A sum of squares for seven Pauli strings on four qubits

Each site has a spin ½ with Pauli matrices X, Y, Z, and a string is a product of these. Enclose the lowest eigenvalue E₀ of
  (a) H = −Z₄ + Z₁X₂ + X₁X₄ − Y₂X₃ + X₂Z₃ − Z₂X₄ − Z₁Z₂X₄
  (b) H = −4Z₄ + Z₁X₂ − 3X₁X₄ + 4Y₂X₃ − 4X₂Z₃ − 2Z₂X₄ − Z₁Z₂X₄
  (c) H = −3Z₄ − 2Z₁X₂ − 2X₁X₄ − Y₂X₃ + 2X₂Z₃ + 3Z₂X₄ − 3Z₁Z₂X₄

Bounds are rounded outwards (lower ones down, upper ones up). Unless stated otherwise, percentages come from the rounded numbers as printed.

(a) Giving each term its own lowest eigenvalue, E₀ ≥ −7. The aim is to write the energy as a constant plus squares A†A, whose means cannot be negative. In A†A, two strings with real coefficients leave a cross term only if they commute, and a relative factor i reverses that. Take
  A₁ = 8 + 5Z₁X₂ − 5Y₂X₃ − 2Z₂X₄ − 2Z₁Z₂X₄ + 2iY₁X₂X₄
    A₁†A₁ = 126 + 80Z₁X₂ − 80Y₂X₃ − 32Z₂X₄ − 32Z₁Z₂X₄ + 20X₁X₄ − 20Y₁Z₂X₃X₄ + 8Z₁ + 8Y₁Y₂
  A₂ = 9 − 6Z₄ + 5X₁X₄ − 4Z₁Z₂X₄ − 2iZ₂X₃ + 3iZ₁Z₂X₃
    A₂†A₂ = 171 − 108Z₄ + 90X₁X₄ − 72Z₁Z₂X₄ + 30Y₁Z₂X₃X₄ − 12Z₁
  A₃ = 6 − 12Z₂X₄ − iY₁X₂X₄ − 10iY₂Z₃X₄
    A₃†A₃ = 281 − 144Z₂X₄ − 24Y₁Y₂ + 240X₂Z₃
Let W = 3A₁†A₁ + 2A₂†A₂ + A₃†A₃, and compare it with the energy term by term:
operator | coefficient in W | in 240H
Z₄ | 2·(−108) = −216 | −240
Z₁X₂ | 3·80 = 240 | 240
X₁X₄ | 3·20 + 2·90 = 240 | 240
Y₂X₃ | 3·(−80) = −240 | −240
X₂Z₃ | 240 | 240
Z₂X₄ | 3·(−32) − 144 = −240 | −240
Z₁Z₂X₄ | 3·(−32) + 2·(−72) = −240 | −240
Y₁Z₂X₃X₄ | 3·(−20) + 2·30 = 0 | 0
Z₁ | 3·8 + 2·(−12) = 0 | 0
Y₁Y₂ | 3·8 − 24 = 0 | 0
1 | 3·126 + 2·171 + 281 = 1001 | 0
So 240H = W − 1001 − 24Z₄. As ⟨W⟩ ≥ 0 and no string's mean exceeds 1 in size, E₀ ≥ (−1001 − 24)/240 = −205/48 ≥ −4.2709.

For an upper bound, start from the uniform mixture with Y₂X₃ = Z₄ = 1, X₂Z₃ = −1. With c = cos θ and s = sin θ, U = exp(iθG/2) has U†PU = cP + i·sPG if P anticommutes with G. Apply U in turn for
  G = X₁Y₄, c₁ = 21/29, s₁ = 20/29
  G = Z₁Z₂X₃, c₂ = 15/17, s₂ = −8/17
  G = Y₂Z₃X₄, c₃ = 24/25, s₃ = −7/25
  G = Z₁Y₂Z₃X₄, c₄ = 24/25, s₄ = −7/25
Only products of the fixed strings have nonzero means in the starting state, so ⟨Z₄⟩ = c₁c₃c₄ = 12096/18125, ⟨Z₁X₂⟩ = s₂c₃c₄ = −4608/10625, ⟨X₁X₄⟩ = −s₁c₂c₄ = −288/493, ⟨Y₂X₃⟩ = c₂c₃c₄ = 1728/2125, ⟨X₂Z₃⟩ = −c₃c₄ = −576/625, ⟨Z₂X₄⟩ = −s₃c₄ = 168/625, ⟨Z₁Z₂X₄⟩ = −c₃s₄ = 168/625. This gives ⟨H⟩ = −12096/18125 − 4608/10625 − 288/493 − 1728/2125 − 576/625 − 168/625 − 168/625 ≤ −3.9576.

Hence −4.2709 ≤ E₀ ≤ −3.9576, a gap of 7.9% of the trial energy's depth below the spectrum's mean (at 0). Numerically (uncertified) E₀ ≈ −4.2258, so the upper bound has 86% of the slack. Of the unrounded lower bound's slack in the ground state, in shares rounded to add up, the squares in turn hold 18%, 15%, 7%, and the leftover terms 60%.

(b) Term by term, E₀ ≥ −19. Take
  A₁ = 4 + Z₁X₂ + 4Y₂X₃ − Z₂X₄
    A₁² = 34 + 8Z₁X₂ + 32Y₂X₃ − 8Z₂X₄
  A₂ = 5 − 4Z₄ − 3X₁X₄ − Z₁Z₂X₄
    A₂² = 51 − 40Z₄ − 30X₁X₄ − 10Z₁Z₂X₄
  A₃ = X₄ − 4Z₂ + 4iY₂Z₃
    A₃†A₃ = 33 − 8Z₂X₄ − 32X₂Z₃
Let W = 5A₁² + 4A₂² + 5A₃†A₃:
operator | in W | in 40H
Z₄ | 4·(−40) = −160 | −160
Z₁X₂ | 5·8 = 40 | 40
X₁X₄ | 4·(−30) = −120 | −120
Y₂X₃ | 5·32 = 160 | 160
X₂Z₃ | 5·(−32) = −160 | −160
Z₂X₄ | 5·(−8) + 5·(−8) = −80 | −80
Z₁Z₂X₄ | 4·(−10) = −40 | −40
1 | 5·34 + 4·51 + 5·33 = 539 | 0
So 40H = W − 539. As ⟨W⟩ ≥ 0, E₀ ≥ −13.475.

For an upper bound, start from the uniform mixture with Y₂X₃ = −1, X₂Z₃ = Z₄ = 1. Apply U in turn for
  G = X₁Y₄, c₁ = 4/5, s₁ = −3/5
  G = Y₂Z₃X₄, c₂ = 40/41, s₂ = 9/41
Then ⟨Z₄⟩ = c₁c₂ = 32/41, ⟨Z₁X₂⟩ = ⟨Z₁Z₂X₄⟩ = 0, ⟨X₁X₄⟩ = −s₁ = 3/5, ⟨Y₂X₃⟩ = −c₂ = −40/41, ⟨X₂Z₃⟩ = c₂ = 40/41, ⟨Z₂X₄⟩ = s₂ = 9/41. This gives ⟨H⟩ = −4·(32/41) − 3·(3/5) + 4·(−40/41) − 4·(40/41) − 2·(9/41) = −2699/205 ≤ −13.1658.

Hence −13.475 ≤ E₀ ≤ −13.1658, a gap of 2.3% of the trial energy's depth below the spectrum's mean (at 0). Numerically E₀ ≈ −13.4423, so the upper bound has 89% of the slack. The squares hold 60%, 33%, 7%.

(c) Term by term, E₀ ≥ −16. Take
  A₁ = 3 − 3Z₄ − 2X₁X₄ − iY₁Z₂ + 2iZ₁Z₂Y₄
    A₁†A₁ = 27 − 18Z₄ − 12X₁X₄ − 16Z₁Z₂X₄
  A₂ = 4 + 8Z₂X₄ − Z₁ + 6iY₂Z₃X₄
    A₂†A₂ = 117 + 64Z₂X₄ − 8Z₁ − 16Z₁Z₂X₄ + 96X₂Z₃
  A₃ = 8 − 6Z₁X₂ − 3Y₂X₃ + 5Z₂X₄
    A₃² = 134 − 96Z₁X₂ − 48Y₂X₃ + 80Z₂X₄
Let W = 8A₁†A₁ + A₂†A₂ + A₃²:
operator | in W | in 48H
Z₄ | 8·(−18) = −144 | −144
Z₁X₂ | −96 | −96
X₁X₄ | 8·(−12) = −96 | −96
Y₂X₃ | −48 | −48
X₂Z₃ | 96 | 96
Z₂X₄ | 64 + 80 = 144 | 144
Z₁Z₂X₄ | 8·(−16) − 16 = −144 | −144
Z₁ | −8 | 0
1 | 8·27 + 117 + 134 = 467 | 0
So 48H = W − 467 + 8Z₁. Thus E₀ ≥ (−467 − 8)/48 = −475/48 ≥ −9.8959.

For an upper bound, take these blocks side by side (unnormalized, with Z = 1 on ↑):
  |↑↑↑⟩ − |↑↑↓⟩ + |↑↓↑⟩ + |↑↓↓⟩ − 7|↓↑↑⟩ + 3|↓↑↓⟩ + 7|↓↓↑⟩ + 3|↓↓↓⟩ on sites 1, 2 and 4, with ⟨X₂⟩ = −2/3, ⟨Y₂⟩ = 0, ⟨Z₄⟩ = ⟨Z₁X₂⟩ = ⟨Z₁Z₂X₄⟩ = 2/3, ⟨X₁X₄⟩ = 1/3, ⟨Z₂X₄⟩ = −11/15
  |↑⟩ on site 3, with ⟨X₃⟩ = 0, ⟨Z₃⟩ = 1
A term's mean is the product of its parts' means in the blocks. This gives ⟨H⟩ = −3·(2/3) − 2·(2/3) − 2·(1/3) + 2·(−2/3) + 3·(−11/15) − 3·(2/3) = −143/15 ≤ −9.5333.

Hence −9.8959 ≤ E₀ ≤ −9.5333, a gap of 3.8% of the trial energy's depth below the spectrum's mean (at 0). Numerically E₀ ≈ −9.7665, so the upper bound has 64% of the slack. The squares hold 35%, 14%, 42%, and the leftover terms 9%.